A particle in a floor plan of ten rectangles

· · · A ·
· · B C D
· · E F G
H I J · ·

The columns are 3, 2, 1, 4 and 4 wide, and the rows, from the top, 1, 4, 1 and 3 high. Bound the lowest eigenvalue λ of the continuum −∇² in the lettered region, with ψ = 0 on its walls. Where is the coarse lower bound's slack?

Bounds are rounded outwards (lower ones down, upper ones up). Gaps come from the printed bounds.

Enlarging the region lowers λ, so the enclosing 14×9 box gives λ ≥ π²(1/196 + 1/81) ≥ 0.1722. Rounding it into a disc of the same area 67 also lowers it (Faber–Krahn), so λ ≥ 2.4048²π/67 ≥ 0.2711. Along a wall-to-wall chord of length ℓ, the kinetic energy is at least π²/ℓ² per unit probability. Summed over the axis-parallel chords through a point, 1/ℓ² is 1/81 + 1/64 = 145/5184 in B and E; 1/81 + 1/36 = 13/324 in C and F; 1/64 + 1/36 = 25/576 in J; 1/81 + 1/25 = 106/2025 in D and G; 1/36 + 1/16 = 13/144 in A; 1/36 + 1/9 = 5/36 in H and I. So λ ≥ 145π²/5184 ≥ 0.2760.

The inscribed 9×5 rectangle BCDEFG gives λ ≤ 106π²/2025 ≤ 0.5167. A better trial state mixes the normalized ground states of two rectangles, each extended by zero: u₁ on BCDEFG (9×5, level 0.5167) and u₂ on ACF (4×6, level 0.8911). Where they overlap, (∫uᵢuⱼ, ∫∇uᵢ·∇uⱼ) is (0.667, 0.265) for u₁u₂. These are rounded to the safe side, and ψ = 5u₁ + u₂ has ∫ψ² ≥ 32.67 and ∫|∇ψ|² ≤ 16.4586, so λ ≤ 0.5038.

Hersch's method gives each shared edge its own number p, and adds p∫ψ² over that edge to the energy on one side and −p∫ψ² on the other, which changes nothing in total. Each rectangle then separates into intervals with these Robin coefficients at their ends (∞ at walls), and λ is at least the lowest rectangle's level. The table gives each interval's two coefficients and its ground state, with rounded constants and coordinates measured within the rectangle, and adds up the exact levels, each rounded down.

rectangle | x ends: ground state | y ends: ground state | level ≥
A | (∞, ∞): sin(πx/4) | (−1.05, ∞): sinh(0.389(1−y)) | 0.616 − 0.152 = 0.464
B | (∞, −0.98): sin(0.244x) | (0.93, ∞): sin(0.636(4−y)) | 0.059 + 0.403 = 0.462
C | (0.98, 0.18): sin(0.401x + 0.39) | (0.88, 1.05): sin(0.532(4−y) + 0.47) | 0.160 + 0.283 = 0.443
D | (−0.18, ∞): sin(0.223(4−x)) | (0.89, ∞): sin(0.631(4−y)) | 0.049 + 0.398 = 0.447
E | (∞, −0.61): sin(1.04x) | (1.84, −0.93): sinh(0.788y + 0.46) | 1.082 − 0.621 = 0.461
F | (0.61, 0.05): sin(0.314x + 0.47) | (∞, −0.88): sin(0.593y) | 0.098 + 0.351 = 0.449
G | (−0.05, ∞): sin(0.358(4−x)) | (∞, −0.89): sin(0.568y) | 0.128 + 0.322 = 0.450
H | (∞, −0.82): sinh(0.807x) | (∞, ∞): sin(πy/3) | −0.652 + 1.096 = 0.444
I | (0.82, −0.8): sinh(0.799x + 2.2) | (∞, ∞): sin(πy/3) | −0.639 + 1.096 = 0.457
J | (0.8, ∞): sin(1.96(1−x)) | (∞, −1.84): sinh(1.84y) | 3.836 − 3.386 = 0.450

Hence λ ≥ 0.443, set by C. Subdividing tightens this. Each row below uses the optimal p on its grid for the lower bound, and Rayleigh–Ritz with piecewise biquadratic functions for the upper one. Graded parts grow as 1:3:5:… from both ends.

parts per side | numbers p | functions | lower | upper | gap/upper | time
1 | 11 | 23 | 0.445 | 0.467 | 4.7% | 7 ms
2 equal | 62 | 125 | 0.449 | 0.464 | 3.2% | 20 ms
4 equal | 284 | 569 | 0.4542 | 0.4614 | 1.6% | 40 ms
8 equal | 1208 | 2417 | 0.4572 | 0.4607 | 0.76% | 0.1 s
8 graded | 1208 | 2417 | 0.4589 | 0.4604 | 0.33% | 0.1 s
16 graded | 4976 | 9953 | 0.45986 | 0.46030 | 0.096% | 0.5 s

The certificate's 0.443 closes 91% of the gap between the chords' 0.2760 and the upper bound 0.46030.

With undivided rectangles, the best p makes all 10 levels equal, and their Lagrange multipliers act as probabilities. On the best trial state the 10 inequalities have a total slack of 0.46030 − 0.445 ≈ 0.015. The shares, uncertified, are:

rectangle | multiplier | trial probability | slack
C | 65.8% | 66.0% | 73.7%
D | 27.9% | 28.0% | 11.1%
F | 2.2% | 2.5% | 0.6%
G | 1.4% | 1.3% | 0.2%
A | 1.5% | 1.1% | 10.0%
B | 1.1% | 1.1% | 3.0%
E | 0.1% | <0.1% | 1.1%
the other three together | <0.1% | <0.1% | 0.3%